Magnetization steps of spins 1/2 on a polyhedron of 4 triangles, 3 quadrilaterals and 6 pentagons

All 16 sites have spin s = 1/2. H = Σ J Sᵢ·Sⱼ over 27 bonds:
J = 1 on the path 1–2–…–16, 1–10, 1–16, 2–15, 3–9, 4–9, 5–15, 6–14, 7–9, 8–13, 9–11, 12–16, 14–16
Bound the lowest energy E(S) of each total spin. With M the total Sᶻ, which M are provably the ground state's in H − hM?

Bounds on E(S) are rounded outwards (lower ones down, upper ones up), and the largest ε is rounded up. Gaps, steps and percentages come from the printed numbers.

The polarized state has E(8) = 27×0.25 = 6.75. A magnon Σ uᵢS⁻ᵢ lowers this by ε if εuᵢ = Σⱼ J sⱼ(uᵢ − uⱼ). Here Σⱼ J sⱼ is 1.5 on {1…8,10,11,12,13}, 3 on {9} and 2 on {14,15,16}, which leads to ε(ε − 1)²(ε − 3/2)(ε − 5/2)(ε − 3)²(ε³ − (9/2)ε² + 6ε − 17/8)²(ε³ − 6ε² + (39/4)ε − 4) = 0. The largest ε is the top root of ε³ − 6ε² + (39/4)ε − 4, just under 3.6008. Magnons are bosons whose hard cores and SᶻSᶻ repulsion (J > 0) only raise the energy, so E(8 − k) ≥ 6.75 − 3.6008k, and ε is the saturation field.

For S = 3, split H − 2M into solvable pieces, whose minima add up to a lower bound. S(A) sums the spins on the sites A, and a ⊗ b → c gives the sizes of two spins and of their sum. M′ is a piece's own M:
  S₁·S₁₀ − M′ is least at 1/2 ⊗ 1/2 → 0: −3/4 − 1×0 = −3/4; likewise S₂·S₃, S₄·S₅, S₆·S₇, S₈·S₁₃ and S₁₁·S₁₂
  (1/3) S₃·S₄ − (1/3)M′ is least at 1/2 ⊗ 1/2 → 0: (1/3)×(−3/4) − (1/3)×0 = −1/4; likewise S₇·S₈ and S₁₀·S₁₁
  (1/3) S₉·S(3,4,7,8,10,11) is least at 1/2 ⊗ 3 → 5/2: (1/3)×(−2) = −2/3
  (1/3) S(3,4,9)² − (2/3)M′ is least at spin 1/2: (1/3)×(3/4) − (2/3)×(1/2) = −1/12; likewise S(7,8,9)² and S(9,10,11)²
  S(1,15)·S(2,16) − M′ is least at 1 ⊗ 1 → 0: −2 − 1×0 = −2; likewise S(5,14)·S(6,15) and S(12,14)·S(13,16)
Bonds in several pieces get their full J: 2/3 + 1/3 = 1 on 3–4, 3–9 (and bonds equivalent by symmetry). The pieces' fields total 2×1 = 2 on 1, 2, 5, 6, 12…16; 1 + 2/3 + 1/3 = 2 on 3, 4, 7, 8, 10, 11; 3×2/3 = 2 on 9. Subtract the squares' s(s+1) terms, 9/4. The sum is −6×3/4 − 3×1/4 − 2/3 − 3×1/12 − 3×2 − 9/4 = −173/12, so at M = S, E(S) ≥ −173/12 + 2S.

A moment bound minimizes ⟨H⟩ requiring only ⟨O†O⟩ ≥ 0 for spin polynomials O of a given degree, and that S² acts as S(S+1) in the moments used. From degree 2 it also uses two facts about a sector's lowest state: ⟨[H, Sᵢ·Sⱼ×Sₖ]⟩ = 0, and ⟨[O, [H, O]]⟩ ≥ 0 for O = Σ c Sᵢ·Sⱼ. At S = 3 the sizes are 24 (<0.1 s) and 969 (3 s) moments. Certified bounds on E(S), with the pieces retuned for each S:
S | multiplets | magnons ≥ | pieces ≥ | degree 1 ≥ | degree 2 ≥ | trial ≤
7 | 15 | 3.149 | 2.795 | −5.850 | 3.149 | 3.150
6 | 104 | −0.452 | −0.474 | −8.087 | 0.090 | 0.179
5 | 440 | −4.053 | −3.724 | −9.894 | −2.521 | −2.222
4 | 1260 | −7.654 | −6.375 | −11.302 | −4.643 | −4.270
3 | 2548 | −11.254 | −8.417 | −12.341 | −6.231 | −5.818
2 | 3640 | −14.855 | −9.750 | −13.034 | −7.323 | −6.708
1 | 3432 | −18.456 | −9.750 | −13.396 | −7.954 | −7.514
0 | 1430 | −22.057 | −9.750 | −13.347 | −8.085 | −7.626

Relative to the spectrum's width, about 6.75 + 7.626 = 14.376, the worst gaps to the trial energies are 100% for magnons (at S = 0), 21% for pieces (at S = 2), 63% for degree 1 (at S = 7) and 4.3% for degree 2 (at S = 2).

M = S is lowest wherever its trial energy − hS is below the lower bound − hS′ of every other spin S′. That proves these steps below saturation:
  M = 6 between h = 0.179 + 2.521 = 2.7 and 3.149 − 0.179 = 2.97
  M = 7 between h = 3.15 − 0.09 = 3.06 and 6.75 − 3.15 = 3.6
The widest of these, at 7/8 of the full M, spans 15% of the saturation field. The table leaves M = 0, 1, 2, 3, 4 and 5 undecided.